The curvature of the energy in N for the spin-1/2 XXZ model on a wheel with six spokes

The bonds ⟨ij⟩ are 1–2, 1–6, 1–7, 2–3, 2–7, 3–4, 3–7, 4–5, 4–7, 5–6, 5–7, 6–7. H = Σ J [Δ SᵢᶻSⱼᶻ − SᵢˣSⱼˣ − SᵢʸSⱼʸ], in the sector whose total Sᶻ is N below its maximum. With E(N) the lowest eigenvalue, is G = E(N + 1) + E(N − 1) − 2E(N) positive?
  (a) N = 3; J = 4; Δ = −2
  (b) N = 3; J = 4; Δ = 3

Bounds are rounded outwards (lower ones down, upper ones up). Percentages come from the rounded numbers as printed.

(a) Take N = 2. No off-diagonal element is positive, so by Perron–Frobenius some ground state is nonnegative and has every symmetry. Up to the site permutations (1 2 3 4 5 6) and (1 3)(4 6), the amplitudes (with their weights) are ψ₁ on ↓↓↑↑↑↑↑ (6), ψ₂ on ↓↑↓↑↑↑↑ (6), ψ₃ on ↓↑↑↓↑↑↑ (3), ψ₄ on ↓↑↑↑↑↑↓ (6). The weight w counts the configurations that share an amplitude. H is symmetric for the squared norm Σ wψ², and ⟨H⟩ = Σ wψ(Hψ)/Σ wψ². On the amplitudes, H acts as
  (Hψ)₁ = −8ψ₁ − 4ψ₂ − 4ψ₄
  (Hψ)₂ = −4ψ₁ − 4ψ₃ − 4ψ₄
  (Hψ)₃ = −8ψ₂ − 4ψ₄
  (Hψ)₄ = −4ψ₁ − 4ψ₂ − 2ψ₃
For any positive ψ, the lowest level is a weighted average of the entry-by-entry ratios Hψ/ψ, as the overlap of ψ with that nonnegative ground state shows. So the least ratio is a lower bound (Barta), while ⟨H⟩ is an upper bound. ψ = (28, 19, 17, 17) gives Hψ = (−368, −248, −220, −222), with ratios of about −13.14, −13.05, −12.94, −13.06. The least gives E(2) ≥ −92/7 ≥ −13.1429, and ⟨H⟩ = (−61824 − 28272 − 11220 − 22644)/(4704 + 2166 + 867 + 1734) ≤ −13.0883.

Take N = 3. The amplitudes (with their weights) are ψ₁ on ↓↓↓↑↑↑↑ (6), ψ₂ on ↓↓↑↓↑↑↑ (12), ψ₃ on ↓↓↑↑↑↑↓ (6), ψ₄ on ↓↑↓↑↓↑↑ (2), ψ₅ on ↓↑↓↑↑↑↓ (6), ψ₆ on ↓↑↑↓↑↑↓ (3). Now
  (Hψ)₁ = −4ψ₁ − 4ψ₂ − 4ψ₃ − 2ψ₅
  (Hψ)₂ = −2ψ₁ − 2ψ₃ − 2ψ₄ − 2ψ₅ − 2ψ₆
  (Hψ)₃ = −4ψ₁ − 4ψ₂ − 4ψ₅
  (Hψ)₄ = −12ψ₂ + 12ψ₄ − 6ψ₅
  (Hψ)₅ = −2ψ₁ − 4ψ₂ − 4ψ₃ − 2ψ₄ + 8ψ₅ − 4ψ₆
  (Hψ)₆ = −8ψ₂ − 8ψ₅ + 8ψ₆
ψ = (21, 13, 17, 10, 12, 11) gives Hψ = (−228, −142, −184, −108, −130, −112), with ratios of about −10.86, −10.92, −10.82, −10.8, −10.83, −10.18. The least gives E(3) ≥ −142/13 ≥ −10.9231, and ⟨H⟩ = (−28728 − 22152 − 18768 − 2160 − 9360 − 3696)/(2646 + 2028 + 1734 + 200 + 864 + 363) ≤ −10.8313.

Take N = 4. The amplitudes (with their weights) are ψ₁ on ↓↓↓↓↑↑↑ (6), ψ₂ on ↓↓↓↑↓↑↑ (6), ψ₃ on ↓↓↓↑↑↑↓ (6), ψ₄ on ↓↓↑↓↓↑↑ (3), ψ₅ on ↓↓↑↓↑↑↓ (12), ψ₆ on ↓↑↓↑↓↑↓ (2). Now
  (Hψ)₁ = −4ψ₂ − 4ψ₃ − 4ψ₅
  (Hψ)₂ = −4ψ₁ + 8ψ₂ − 2ψ₃ − 4ψ₄ − 4ψ₅ − 2ψ₆
  (Hψ)₃ = −4ψ₁ − 2ψ₂ − 4ψ₃ − 4ψ₅
  (Hψ)₄ = −8ψ₂ + 8ψ₄ − 8ψ₅
  (Hψ)₅ = −2ψ₁ − 2ψ₂ − 2ψ₃ − 2ψ₄ − 2ψ₆
  (Hψ)₆ = −6ψ₂ − 12ψ₅ + 12ψ₆
ψ = (17, 12, 21, 11, 13, 10) gives Hψ = (−184, −130, −228, −112, −142, −108), with ratios of about −10.82, −10.83, −10.86, −10.18, −10.92, −10.8. The least gives E(4) ≥ −142/13 ≥ −10.9231, and ⟨H⟩ = (−18768 − 9360 − 28728 − 3696 − 22152 − 2160)/(1734 + 864 + 2646 + 363 + 2028 + 200) ≤ −10.8313.

Hence G ≥ −10.9231 − 13.1429 − 2·(−10.8313) = −2.4034 and G ≤ −10.8313 − 13.0883 − 2·(−10.9231) = −2.0734, a range of 15% of the uncertified numerical value −2.256. So G < 0, and N = 3 minimizes E − μN at no chemical potential μ.

(b) Take N = 2. Up to the site permutations (1 2 3 4 5 6) and (1 3)(4 6), the amplitudes (with their weights) are ψ₁ on ↓↓↑↑↑↑↑ (6), ψ₂ on ↓↑↓↑↑↑↑ (6), ψ₃ on ↓↑↑↓↑↑↑ (3), ψ₄ on ↓↑↑↑↑↑↓ (6). Now
  (Hψ)₁ = 12ψ₁ − 4ψ₂ − 4ψ₄
  (Hψ)₂ = −4ψ₁ − 4ψ₃ − 4ψ₄
  (Hψ)₃ = −8ψ₂ − 4ψ₄
  (Hψ)₄ = −4ψ₁ − 4ψ₂ − 2ψ₃ − 10ψ₄
ψ = (8, 17, 19, 33) gives Hψ = (−104, −240, −268, −468), with ratios of about −13, −14.12, −14.11, −14.18. The least gives E(2) ≥ −156/11 ≥ −14.1819, and ⟨H⟩ = (−4992 − 24480 − 15276 − 92664)/(384 + 1734 + 1083 + 6534) = −4164/295 ≤ −14.1152.

Take N = 3. The amplitudes (with their weights) are ψ₁ on ↓↓↓↑↑↑↑ (6), ψ₂ on ↓↓↑↓↑↑↑ (12), ψ₃ on ↓↓↑↑↑↑↓ (6), ψ₄ on ↓↑↓↑↓↑↑ (2), ψ₅ on ↓↑↓↑↑↑↓ (6), ψ₆ on ↓↑↑↓↑↑↓ (3). Now
  (Hψ)₁ = 6ψ₁ − 4ψ₂ − 4ψ₃ − 2ψ₅
  (Hψ)₂ = −2ψ₁ − 10ψ₂ − 2ψ₃ − 2ψ₄ − 2ψ₅ − 2ψ₆
  (Hψ)₃ = −4ψ₁ − 4ψ₂ − 4ψ₅
  (Hψ)₄ = −12ψ₂ − 18ψ₄ − 6ψ₅
  (Hψ)₅ = −2ψ₁ − 4ψ₂ − 4ψ₃ − 2ψ₄ − 12ψ₅ − 4ψ₆
  (Hψ)₆ = −8ψ₂ − 8ψ₅ − 12ψ₆
ψ = (4, 12, 6, 39, 19, 20) gives Hψ = (−86, −296, −140, −960, −466, −488), with ratios of about −21.5, −24.67, −23.33, −24.62, −24.53, −24.4. The least gives E(3) ≥ −74/3 ≥ −24.6667, and ⟨H⟩ = (−2064 − 42624 − 5040 − 74880 − 53124 − 29280)/(96 + 1728 + 216 + 3042 + 2166 + 1200) ≤ −24.5042.

Take N = 4. The amplitudes (with their weights) are ψ₁ on ↓↓↓↓↑↑↑ (6), ψ₂ on ↓↓↓↑↓↑↑ (6), ψ₃ on ↓↓↓↑↑↑↓ (6), ψ₄ on ↓↓↑↓↓↑↑ (3), ψ₅ on ↓↓↑↓↑↑↓ (12), ψ₆ on ↓↑↓↑↓↑↓ (2). Now
  (Hψ)₁ = −4ψ₂ − 4ψ₃ − 4ψ₅
  (Hψ)₂ = −4ψ₁ − 12ψ₂ − 2ψ₃ − 4ψ₄ − 4ψ₅ − 2ψ₆
  (Hψ)₃ = −4ψ₁ − 2ψ₂ + 6ψ₃ − 4ψ₅
  (Hψ)₄ = −8ψ₂ − 12ψ₄ − 8ψ₅
  (Hψ)₅ = −2ψ₁ − 2ψ₂ − 2ψ₃ − 2ψ₄ − 10ψ₅ − 2ψ₆
  (Hψ)₆ = −6ψ₂ − 12ψ₅ − 18ψ₆
ψ = (6, 19, 4, 20, 12, 39) gives Hψ = (−140, −466, −86, −488, −296, −960), with ratios of about −23.33, −24.53, −21.5, −24.4, −24.67, −24.62. The least gives E(4) ≥ −74/3 ≥ −24.6667, and ⟨H⟩ = (−5040 − 53124 − 2064 − 29280 − 42624 − 74880)/(216 + 2166 + 96 + 1200 + 1728 + 3042) ≤ −24.5042.

Hence G ≥ −24.6667 − 14.1819 − 2·(−24.5042) = 10.1598 and G ≤ −24.5042 − 14.1152 − 2·(−24.6667) = 10.714, a range of 5.3% of the numerical value 10.394. So G > 0, and at any chemical potential μ strictly between −10.3223 and −0.1625, E − μN is lower at N = 3 than at 2 or 4.